Ground-space overlaps and the gap of a 5-state chain with a matrix-product ground state

On an infinite chain with the states |0⟩, |1⟩, |2⟩, |3⟩, |4⟩, Ω has amplitudes ⋯A(s₁)A(s₂)⋯, where
A(0) = [[0,1,0], [1,0,0], [0,1,0]]
A(1) = [[1,0,1], [0,1,0], [−1,0,1]]
A(2) = [[1,0,−1], [0,−1,0], [−1,0,1]]
A(3) = [[0,1,0], [1,0,1], [0,−1,0]]
A(4) = [[0,0,0], [1,0,−1], [0,−1,0]]
In H = Σhᵢ, each h projects 2 adjacent sites on the kernel of their density matrix in Ω. Bound the bulk gap Δ.

All bounds are rounded outwards (lower ones down, upper ones up). Percentages come from the printed bounds.

The entries of A(s₁)A(s₂) give the 2-site states that occur in Ω:
(1,1): |00⟩ + |03⟩ + |04⟩ + 2|21⟩ + 2|22⟩ + |30⟩ + |33⟩ + |34⟩
(1,2): |01⟩ − |02⟩ + 2|10⟩ − |14⟩ + 2|23⟩ + |24⟩ + |31⟩ − |32⟩
(1,3): |03⟩ − |04⟩ + 2|11⟩ − 2|22⟩ + |33⟩ − |34⟩
(2,1): |01⟩ + |02⟩ + |10⟩ + |13⟩ + |14⟩ − |20⟩ − |23⟩ − |24⟩ + 2|41⟩ + 2|42⟩
(2,2): |00⟩ + |03⟩ + |11⟩ − |12⟩ − |21⟩ + |22⟩ + 2|30⟩ − |34⟩ + 2|43⟩ + |44⟩
(2,3): |01⟩ − |02⟩ + |13⟩ − |14⟩ − |23⟩ + |24⟩ + 2|31⟩ − 2|42⟩
(3,1): |00⟩ + |03⟩ + |04⟩ − 2|11⟩ − 2|12⟩ − 2|21⟩ − 2|22⟩ − |30⟩ − |33⟩ − |34⟩ − |40⟩ − |43⟩ − |44⟩
(3,2): |01⟩ − |02⟩ − 2|13⟩ − |14⟩ − 2|23⟩ − |24⟩ − |31⟩ + |32⟩ − |41⟩ + |42⟩
(3,3): |03⟩ − |04⟩ + 2|12⟩ + 2|22⟩ − |33⟩ + |34⟩ − |43⟩ + |44⟩
They span 9 of 25 dimensions. Products of length 2 span all 3×3 matrices and 3 sites have exactly 9 zero-energy states. So on any longer stretch those differ only by their end indices, and Ω is the infinite chain's only one.

Lower bounds. Let εₘ be the least nonzero level of m consecutive terms with open ends. Terms more than 1 apart commute, so their products are ≥ 0, and ‖h‖ ≤ 1. Squaring the block and adding its translates, as Knabe did, then gives Δ ≥ (mεₘ − 1)/(m − 1), which no length below makes positive. A semidefinite program also finds a γ for which H² − γH splits into positive m-term pieces and positive distant products, so Δ ≥ γ.
m | largest matrix | εₘ ≥ | unknowns in the program | γ | seconds
2 | 63 | 0.1781 | 72 | fails (≈ −0.24) | 0.1
3 | 313 | 0.1974 | 3423 | 0.206 | 17

The transfer map E(X) = ΣA(s)XA(s)ᵀ is [[2,0,2,0,2], [−2,2,0,0,0], [3,0,2,0,2], [−2,0,0,2,0], [2,−2,3,−2,2]] on X₁₁,X₁₃,X₂₂,X₃₁,X₃₃ and [[0,2,1,2], [2,0,2,1], [−1,0,0,0], [0,−1,0,0]] on X₁₂,X₂₁,X₂₃,X₃₂. From (x − 2)(x² + 2x − 1)(x² − 2x + 3)(x⁴ − 8x³ + 8x² − 10x + 4) = 0 its top eigenvalue is λ = 7.056, with left eigenvector L = [[1,0,−0.2854], [0,0.8237,0], [−0.2854,0,0.7215]] and right R = [[1,0,−0.3956], [0,1.142,0], [−0.3956,0,1.386]]. The next in modulus is −2.414, so the correlation length is 0.932.

Inner products of n-site ground states are entries of Eⁿ, here block by block:
E²: [[14,−4,14,−4,12], [−8,4,−4,0,−4], [16,−4,16,−4,14], [−8,0,−4,4,−4], [25,−8,16,−8,14]]; [[3,−2,4,2], [−2,3,2,4], [0,−2,−1,−2], [−2,0,−2,−1]]
E³: [[110,−32,92,−32,80], [−44,16,−36,8,−32], [124,−36,106,−36,92], [−44,8,−36,16,−32], [158,−44,124,−44,110]]; [[−8,4,−1,4], [4,−8,4,−1], [−3,2,−4,−2], [2,−3,−2,−4]]
They fix δ = ‖G_XY G_YZ − G_XYZ‖, where G projects on the zero-energy states of adjacent stretches X, Y, Z. Following Fannes, Nachtergaele and Werner, cover the chain by blocks XY of m terms, s = |X| = |Z| sites apart. Each is at least εₘ(1 − G), and those projectors add up to an operator with gap at least 1 − 2δ. Averaging over the s placements gives Δ ≥ (s/m)εₘ(1 − 2δ):
2+1+2 sites: δ ≤ 0.64, no bound
2+2+2 sites: δ ≤ 0.208, Δ ≥ (2/3)·0.1974·0.584 ≥ 0.0768
Nachtergaele's martingale method instead sorts an excitation by the leftmost site Z at which it leaves the ground space. If YZ has n sites and m terms, X is infinite and δ√n < 1, then Δ ≥ εₘ(1 − δ√n)²/m:
∞+2+1 sites: δ ≤ 0.222, δ√3 ≤ 0.385, Δ ≥ 0.1781·0.615²/2 ≥ 0.0336
∞+3+1 sites: δ ≤ 0.0503, δ√4 ≤ 0.101, Δ ≥ 0.1974·0.899²/3 ≥ 0.0531

One site has density matrix [[0.096,0,0,0.037,0.029], [0,0.206,0.079,0,0], [0,0.079,0.368,0,0], [0.037,0,0,0.176,0.037], [0.029,0,0,0.037,0.154]]. A single mode Σₓe^(ikx)(Oₓ − ⟨O⟩)Ω is orthogonal to Ω, so Δ is at most its energy f/S, where f and S are the Fourier sums over all x of ⟨O₀†HOₓ⟩ and of the connected Cₓ = ⟨O₀†Oₓ⟩. Cₓ and S come from unrounded values. The 9 best distinct bounds from the |s⟩⟨t|, with k the best multiple of π/2 or π/3 for each O:
O | ⟨O⟩ | C₀, C₁, C₂ | f | k | S | Δ ≤
|0⟩⟨0| | 0.0957 | 0.0865, 0.00411, 0.00369 | 0.10775 − 0.0061173 cos k | 0 | 0.10305 | 0.987
|1⟩⟨2| | 0.0789 | 0.362, 0.0354, 0.00837 | 0.3467 + 0.009173 cos k | 0 | 0.4560 | 0.781
|1⟩⟨3| | 0 | 0.176, 0.0249, 0.00284 | 0.1995 − 0.002490 cos k | 0 | 0.2297 | 0.858
|1⟩⟨4| | 0 | 0.154, 0.0177, −0.0113 | 0.170783 + 0.0105124 cos k | π/3 | 0.192175 | 0.917
|2⟩⟨1| | 0.0789 | 0.200, 0.0354, 0.00837 | 0.2159 + 0.03455 cos k | 0 | 0.2941 | 0.852
|2⟩⟨2| | 0.368 | 0.233, 0.0553, 0.0207 | 0.2586 + 0.04292 cos k | 0 | 0.3927 | 0.768
|2⟩⟨3| | 0 | 0.176, −0.0332, 0.00254 | 0.19623 − 0.017175 cos k | π | 0.24988 | 0.855
|2⟩⟨4| | 0 | 0.154, −0.0405, 0.0117 | 0.162 − 0.0346 cos k | π | 0.271 | 0.726
|3⟩⟨2| | 0 | 0.368, −0.0332, 0.00254 | 0.45900 + 0.047914 cos k | π | 0.44204 | 0.930
Optimizing a plane wave of one tensor that replaces the A's on 1, 2, 3 sites (36, 180, 900 parameters, 7 s) gives Δ ≤ 0.255, 0.237, 0.236 at k = 7π/48.

So 0.206 ≤ Δ ≤ 0.236, a width of 13% of the upper bound. Overlapping blocks reach 33% of the upper bound, and the martingale method 23%.